40 bosons on Haldane's sphere at 2l = 7 with gate-screened repulsion

N = 40 bosons share the 8 orbitals of one Landau level on a sphere, a finite shell with l = 7/2. That is one flux quantum above the value 2l = (1/5) N − 2 of the Read–Rezayi ν = 5 state. With n_m the number of pairs of angular momentum 2l − m (m even), and Haldane's pseudopotentials V_m as coefficients,
H = 0.7691 n₀ + 0.1942 n₂ + 0.1233 n₄ + 0.101 n₆.
These are the rounded values for 1/r − 1/√(r² + 16) (in units of e²/εℓ) in the n = 0 Landau level, with r the chord in magnetic lengths ℓ and radius √(7/2). There is no neutralizing background. Bound the ground-state energy E.

Bounds are rounded outwards (lower ones down, upper ones up), and the certificate's constant down. Gaps come from the printed numbers.

The 4 numbers n_m ≥ 0 sum to 780. Spread evenly over the pair states they give 321.51, the mean energy of all 6.3×10⁷ states. The occupations 10 0 0 0 23 0 0 7 of the L_z orbitals give E ≤ 258.97. An unrestricted condensate (30 ms) gives E ≤ 262.56. The best vector in 733,005 occupation states (91 s) gives E ≤ 251.45. Gaps to the best upper bound are given as shares of the 70.06 gained below that mean.

Minimizing ⟨H⟩ over mean n_m, under conditions that every state obeys, bounds E from below. The rank-k density multipole has the square G_k = 40 + 2 Σ R_k(m) n_m ≥ 0, where the 6j symbol in R_k(m) = 8(−1)^m{7/2 7/2 7−m; 7/2 7/2 k} makes it a polynomial in x = (7 − m)(8 − m)/31.5 − 1: R₁ = x, R₂ = (63 x² + 2 x − 21)/40.
With G₁ alone, the minimum 163.41 has n₀ = 270/13 and n₂ ≈ 759.23, where R₁ ≈ 0.778, −0.048 and G₁ = 0. Dually, with rounded multipliers, every V_m ≥ 0.2273 + 0.6965 R₁, and Σ R_k n_m ≥ −20, so E ≥ 780·0.2273 − 20·0.6965 ≥ 163.36.
With G₁ and G₂ alone, the minimum 244.05 has n₀ ≈ 185.90, n₂ ≈ 440.77 and n₆ = 460/3, where R₂ ≈ 0.467, −0.524, 0.810 and G₁ = G₂ = 0. Dually, again with rounded multipliers, every V_m ≥ 0.3296 + 0.4336 R₁ + 0.2191 R₂, so E ≥ 780·0.3296 − 20·0.6527 ≥ 244.03.
With G₁, …, G₃ alone, the minimum 246.85 has n₀ ≈ 192.83, n₂ ≈ 408.08, n₄ = 595/11 and n₆ = 125, where R₃ ≈ 0.212, −0.013, 0.403, −0.619 and G₁ = G₂ = G₃ = 0.
Each row gives the bound, and the multipole that its minimum violates most, both from unrounded n_m.
conditions | E ≥ | gap | worst multipole | time
G_k, k ≤ 1 | 163.41 | 126% | G₂ = −736 | <1 ms
G_k, k ≤ 2 | 244.05 | 11% | G₃ = −82 | <1 ms
G_k, k ≤ 3 | 246.85 | 6.6% | all ≥ 0 | <1 ms
Onsager's choice, subtracting the potential's own multipole expansion, gives 236.32 (gap 22%).

A rounded certificate for the full linear program subtracts
0.2014 G₁ + 0.1147 G₂ + 0.0339 G₃
from H, leaving the constant −14.00000 and pair energies ≥ 0.33437. So E ≥ 780·0.33437 − 14.00000 ≥ 246.80. The best trial state's excess of 4.65 over that sits, by unrounded values, in G₃ (56%) and G₂ (42%), with the other 2% in smaller terms. The unrounded certificate, which isn't printed, proves the stronger 246.85.

In all, 246.85 ≤ E ≤ 251.45, with the lower bound from the unrounded certificate.

The mean n_m at each optimum, and the structure factor from all the unrounded n_m (uncertified):
m | x | spread evenly | linear program | best trial
0 | 0.78 | 325.00 | 192.83 | 203.35
2 | −0.05 | 238.33 | 408.08 | 369.63
4 | −0.62 | 151.67 | 54.09 | 105.54
6 | −0.94 | 65.00 | 125.00 | 101.48
G_k/40 for k = 1, …, 7, linear program: 0, 0, 0, 11.88, 8.22, 2.85, 6.77.
Best trial: 0.01, 0.42, 1.90, 9.50, 7.56, 4.33, 6.37.

Adding ⟨H⟩ ≤ 251.45 and extremizing each quantity proves that every ground state has 192.83 ≤ ⟨n₀⟩ ≤ 204.26, 354.22 ≤ ⟨n₂⟩ ≤ 410.22, 316.74 ≤ ⟨G₄⟩ ≤ 482.42 and G₁ ≤ 22.9. As L(L + 1) = 15.75 G₁, its angular momentum is L ≤ 18, out of a possible 140.